Ground-state bootstrap of coupled anharmonic modes

On the whole of ℝ³, with ħ = 1, H = ½(p_x² + p_y² + p_z²) + V and
  V = −x² + x⁴ − y² + 0.5y⁴ + z² + 0.1z⁴ − 0.25x²z² + 0.1xyz.
Bound the ground energy E₀ on both sides.

Bounds, including derived ones, are rounded outwards (lower ones down, upper ones up). Widths, growth factors and percentages come from the printed numbers, and keep two significant digits.

The ground state is invariant under (y, z) → (−y, −z) and (x, z) → (−x, −z). The partial derivatives of V are
  V_x = 4x³ − 0.5xz² + 0.1yz − 2x
  V_y = 2y³ + 0.1xz − 2y
  V_z = −0.5x²z + 0.4z³ + 0.1xy + 2z
Stationarity, ⟨[H, O]⟩ = 0, gives
  O = xp_x: ⟨p_x²⟩ = 4⟨x⁴⟩ − 0.5⟨x²z²⟩ + 0.1⟨xyz⟩ − 2⟨x²⟩
  O = yp_y: ⟨p_y²⟩ = 2⟨y⁴⟩ + 0.1⟨xyz⟩ − 2⟨y²⟩
  O = zp_z: ⟨p_z²⟩ = −0.5⟨x²z²⟩ + 0.4⟨z⁴⟩ + 0.1⟨xyz⟩ + 2⟨z²⟩
So E₀ = ⟨ε⟩, with ε = 3x⁴ − 0.75x²z² + 1.5y⁴ + 0.3z⁴ + 0.25xyz − 2x² − 2y² + 2z².

Every state has ⟨O†O⟩ ≥ 0, and the ground state also has ⟨O†[H, O]⟩ ≥ 0, as O cannot lower its energy. For O = ∂_x + W, with a polynomial W, these are ⟨P⟩ ≥ 0 and ⟨N⟩ ≥ 0, where
  P = xV_x + W² − W_x, N = ½V_xx − 2WV_x + 0.5|∇W|², and likewise in the other variables.

From below:
  O = ∂_x + 0.7x: P₁ = 4x⁴ − 0.5x²z² + 0.1xyz − 1.51x² − 0.7
  O = ∂_y + 0.5y: P₂ = 2y⁴ + 0.1xyz − 1.75y² − 0.5
  O = ∂_z + 1.3z: P₃ = −0.5x²z² + 0.4z⁴ + 0.1xyz + 3.69z² − 1.3
  ε − 0.5P₁ − 0.5P₂ − 0.5P₃ = x⁴ − 0.25x²z² + 0.5y⁴ + 0.1z⁴ + 0.1xyz − 1.245x² − 1.125y² + 0.155z² + 1.25
This equals 0.15 + Σ vᵀGv, where the positive pivots of G's Gaussian elimination show that it is a sum of squares:
  v = (z², y², x², 1), G = [0.1, −0.03, −0.125, 0.0775; −0.03, 0.5, 0, −0.5625; −0.125, 0, 1, −0.6475; 0.0775, −0.5625, −0.6475, 1.1], pivots ≈ 0.10, 0.49, 0.84, 0.031
  v = (yz, x), G = [0.06, 0.05; 0.05, 0.05], pivots ≈ 0.060, 0.0083
Hence E₀ ≥ 0.15.

From above:
  O = ∂_x + 3.07x: N₄ = −24.56x⁴ + 3.07x²z² − 0.614xyz + 18.28x² − 0.25z² + 3.71245
  O = ∂_y + 2.28y: N₅ = −9.12y⁴ − 0.456xyz + 12.12y² + 1.5992
  O = ∂_z + 1.44z: N₆ = 1.44x²z² − 1.152z⁴ − 0.288xyz − 0.25x² − 5.16z² + 2.0368
  −ε − 0.131N₄ − 0.165N₅ − 0.4N₆ = 0.21736x⁴ − 0.22817x²z² + 0.0048y⁴ + 0.1608z⁴ + 0.020874xyz − 0.29468x² + 0.0002y² + 0.09675z² − 1.56491895
This equals −1.7 + Σ vᵀGv:
  v = (z², y², x², 1), G = [0.1608, 0, −0.114085, 0.038375; 0, 0.0048, −0.0045, 0.0001; −0.114085, −0.0045, 0.21736, −0.14734; 0.038375, 0.0001, −0.14734, 0.13508105], pivots ≈ 0.16, 0.0048, 0.13, 0.017
  v = (xy, z), G = [0.009, 0.010437; 0.010437, 0.02], pivots ≈ 0.0090, 0.0079
Hence E₀ ≤ 1.7.

Give weight 1 to x, y and z and weight 2 to each momentum. Both conditions, for all O up to a total weight, and stationarity, for products of two such O, form a semidefinite program in the moments. Its least and greatest ⟨H⟩ bound E₀, and its duals are checked exactly. The width between the bounds is relative to the zero-point energy, E₀ − min V ≈ 1.87.

constraints | free moments | lower | upper | width | seconds
⟨V⟩ with position moments only | 10 | −0.7515 | none | — | 0.04
weight 2, without ⟨O†[H, O]⟩ ≥ 0 | 10 | 0.24 | none | — | 0.04
weight 2 (13 operators) | 13 | 0.24 | 1.67 | 0.76 | 0.04
weight 3 (32 operators) | 35 | 1.091 | 1.35 | 0.14 | 0.1
weight 4 (71 operators) | 71 | 1.11470 | 1.134 | 0.010 | 1
weight 5 (140 operators) | 142 | 1.1148887 | 1.11502 | 7.0×10⁻⁵ | 10
weight 6 (259 operators) | 245 | 1.11489015 | 1.1148915 | 7.2×10⁻⁷ | 100

Trial states give E₀ ≤ 1.11565 (Hartree product) and E₀ ≤ 1.11489025 (24 oscillator states a variable). The bootstrap's upper bound passes the first at weight 5.

With constraints left out at weight 4, each bound's distance from the opposite end of the best interval, [1.11489015, 1.11489025], grows by the factor in brackets:

restriction | lower | upper
no product of two momenta | 1.1129 (×10) | 1.141 (×1.4)
no O above weight 2 mixes variables | 1.1136 (×6.8) | 1.177 (×3.3)
⟨O†O⟩ only without momenta | 0.52 (×3100) | 1.44 (×17)
⟨O†[H, O]⟩ ≥ 0 only to weight 3, stationarity kept | 1.091 (×130) | 1.35 (×12)
no O of weight 4 acts on x | 1.1059 (×47) | 1.23 (×6.0)

The same constraints bound other means. The further columns are uncertified.

mean of | certified at weight 4 | a loose optimum at weight 2, without ⟨O†[H, O]⟩ ≥ 0 | Hartree product state
x² | [0.3887, 0.3955] | 0.68 | 0.39
y² | [0.583, 0.611] | 1.10 | 0.60
z² | [0.33795, 0.33822] | 0.37 | 0.34
x²y² | [0.225, 0.246] | 0.75 | 0.24
y²z² | [0.1972, 0.2066] | 0.41 | 0.20
x²z² | [0.1356, 0.1381] | 0.25 | 0.13
x⁴ | [0.3841, 0.3887] | 0.47 | 0.39
p_x² | [0.6906, 0.6959] | 0.37 | 0.69

O = y − 0.01xz − 0.09y³ has zero mean, ⟨O[H, O]⟩ ≤ 0.3727 and ⟨O²⟩ ≥ 0.4481, so E₁ − E₀ ≤ 0.832 (diagonalization gives 0.787). A Gaussian with variances 0.35, 0.5 and 0.34 gives E₀ ≤ 1.2123, above the best upper bound by 5.2% of the zero-point energy. The harmonic approximation min V + ½Σω, with min V ≈ −0.751 and ω ≈ 1.32, 2.00, 2.01, gives 1.914, which is provably too high.